The band edge of a layered potential

(a) A particle on the line has H = −d²/dx² + V (ħ²/2m = 1). V is periodic, and each period has layers of widths w = (1/2, 1/2, 1/2, 1, 1) and heights h = (0, 2, 3, 10, 1). Enclose the bottom E₀ of the spectrum.
(b) As in (a), with h = (0, 2, 3, 10, 3).
(c) As in (a), with h = (0, 2, 3, 10, 8).

Bounds are rounded outwards (lower ones down, upper ones up), the free gap is rounded down, and the rank-one test's sum is rounded up. Percentages come from the rounded numbers as printed.

(a) The bottom belongs to a periodic function, and H ≥ V + W′ − W² for any W. The mean of V is μ = (1 + 3/2 + 10 + 1)/(7/2) = 27/7, an upper bound. With W′ = μ − V, W passes the interfaces at 0, 27/14, 20/7, 23/7, −20/7, 0 plus a constant, so centring it gives E₀ ≥ 27/7 − (43/14)² = −1093/196 > −5.577, no better than min V.

On one period −d²/dx² ≥ Δ(1 − |1⟩⟨1|), with Δ ≤ 4π²/(Σw)², the free gap, and |1⟩ the normalized constant. By Cauchy–Schwarz, H ≥ E if E < Δ and Σw/(h + Δ − E) ≤ Σw/Δ. Here 16π²/49 > 16/5 = Δ, and E = 17/10 passes the rank-one test: 1/3 + 1/7 + 1/9 + 2/23 + 2/5 ≤ 1.075 ≤ 35/32. So E₀ ≥ 17/10 = 1.7.

For an upper bound let g be periodic with mean zero and g″ = V − μ, so that ∫Vg = −∫g′². At depth t in each layer, the first-order correction is
  g = 37/28 + 4t/7 − 27t²/14: ∫g′² = 13/56, ∫g² = 80147/94080
  g = 9/8 − 19t/14 − 13t²/14: ∫g′² = 1993/1176, ∫g² = 26867/94080
  g = 3/14 − 16t/7 − 3t²/7: ∫g′² = 307/98, ∫g² = 3347/23520
  g = −29/28 − 19t/7 + 43t²/14: ∫g′² = 481/147, ∫g² = 22783/11760
  g = −19/28 + 24t/7 − 10t²/7: ∫g′² = 688/147, ∫g² = 221/336
In all ∫g′² = 1093/84, ∫g² = 26039/6720 and ∫(V − μ)g² = 71539/11760. So 1 + (1/2)g gives E₀ ≤ 27/7 + (−1093/112 + 71539/47040)/(7/2 + 26039/26880) < 2.014.

So 1.700 ≤ E₀ ≤ 2.014, a gap of 17% of the depth below V's mean (1.90). Numerically (uncertified) E₀ ≈ 1.9569. On the same scale the lower bounds −5.577 and 1.700 miss it by 397% and 14%, and the upper bounds 3.858 and 2.014 by 100% and 3.0%.

(b) The mean of V is μ = (1 + 3/2 + 10 + 3)/(7/2) = 31/7, an upper bound. With W′ = μ − V, W passes the interfaces at 0, 31/14, 24/7, 29/7, −10/7, 0 plus a constant, so centring it gives E₀ ≥ 31/7 − (39/14)² = −653/196 > −3.34, no better than min V.

Here 16π²/49 > 16/5 = Δ, and E = 17/8 passes the rank-one test: 20/43 + 20/123 + 20/163 + 40/443 + 40/163 ≤ 1.0862 ≤ 35/32. So E₀ ≥ 17/8 > 2.12.

At depth t in each layer, the first-order correction is
  g = 8/7 + 9t/7 − 31t²/14: ∫g′² = 37/168, ∫g² = 77153/94080
  g = 69/56 − 13t/14 − 17t²/14: ∫g′² = 1459/1176, ∫g² = 40337/94080
  g = 13/28 − 15t/7 − 5t²/7: ∫g′² = 925/294, ∫g² = 347/4704
  g = −11/14 − 20t/7 + 39t²/14: ∫g′² = 127/49, ∫g² = 1247/735
  g = −6/7 + 19t/7 − 5t²/7: ∫g′² = 613/147, ∫g² = 17/42
In all ∫g′² = 955/84, ∫g² = 3287/960 and ∫(V − μ)g² = 983/240. So 1 + (1/2)g gives E₀ ≤ 31/7 + (−955/112 + 983/960)/(7/2 + 3287/3840) < 2.71.

So 2.12 ≤ E₀ ≤ 2.71, a gap of 33% of the depth below V's mean (1.81). Numerically (uncertified) E₀ ≈ 2.622. On the same scale the lower bounds −3.34 and 2.12 miss it by 329% and 28%, and the upper bounds 4.43 and 2.71 by 100% and 4.9%.

(c) The mean of V is μ = (1 + 3/2 + 10 + 8)/(7/2) = 41/7, an upper bound. With W′ = μ − V, W passes the interfaces at 0, 41/14, 34/7, 44/7, 15/7, 0 plus a constant, so centring it gives E₀ ≥ 41/7 − (22/7)² = −197/49 > −4.03, no better than min V.

Here 16π²/49 > 16/5 = Δ, and E = 9/4 passes the rank-one test: 10/19 + 10/59 + 10/79 + 20/219 + 20/179 ≤ 1.026 ≤ 35/32. So E₀ ≥ 9/4 = 2.25.

At depth t in each layer, the first-order correction is
  g = 39/56 + 43t/14 − 41t²/14: ∫g′² = 277/168, ∫g² = 72713/94080
  g = 3/2 + t/7 − 27t²/14: ∫g′² = 193/392, ∫g² = 89657/94080
  g = 61/56 − 25t/14 − 10t²/7: ∫g′² = 3775/1176, ∫g² = 1271/6272
  g = −9/56 − 45t/14 + 29t²/14: ∫g′² = 1609/588, ∫g² = 20281/15680
  g = −73/56 + 13t/14 + 15t²/14: ∫g′² = 859/196, ∫g² = 769/1344
In all ∫g′² = 2095/168, ∫g² = 50993/13440 and ∫(V − μ)g² = −12919/5880. So 1 + (2/3)g gives E₀ ≤ 41/7 + (−2095/189 − 12919/13230)/(7/2 + 50993/30240) < 3.54.

So 2.25 ≤ E₀ ≤ 3.54, a gap of 53% of the depth below V's mean (2.45). Numerically (uncertified) E₀ ≈ 3.408. On the same scale the lower bounds −4.03 and 2.25 miss it by 304% and 47%, and the upper bounds 5.86 and 3.54 by 100% and 5.4%.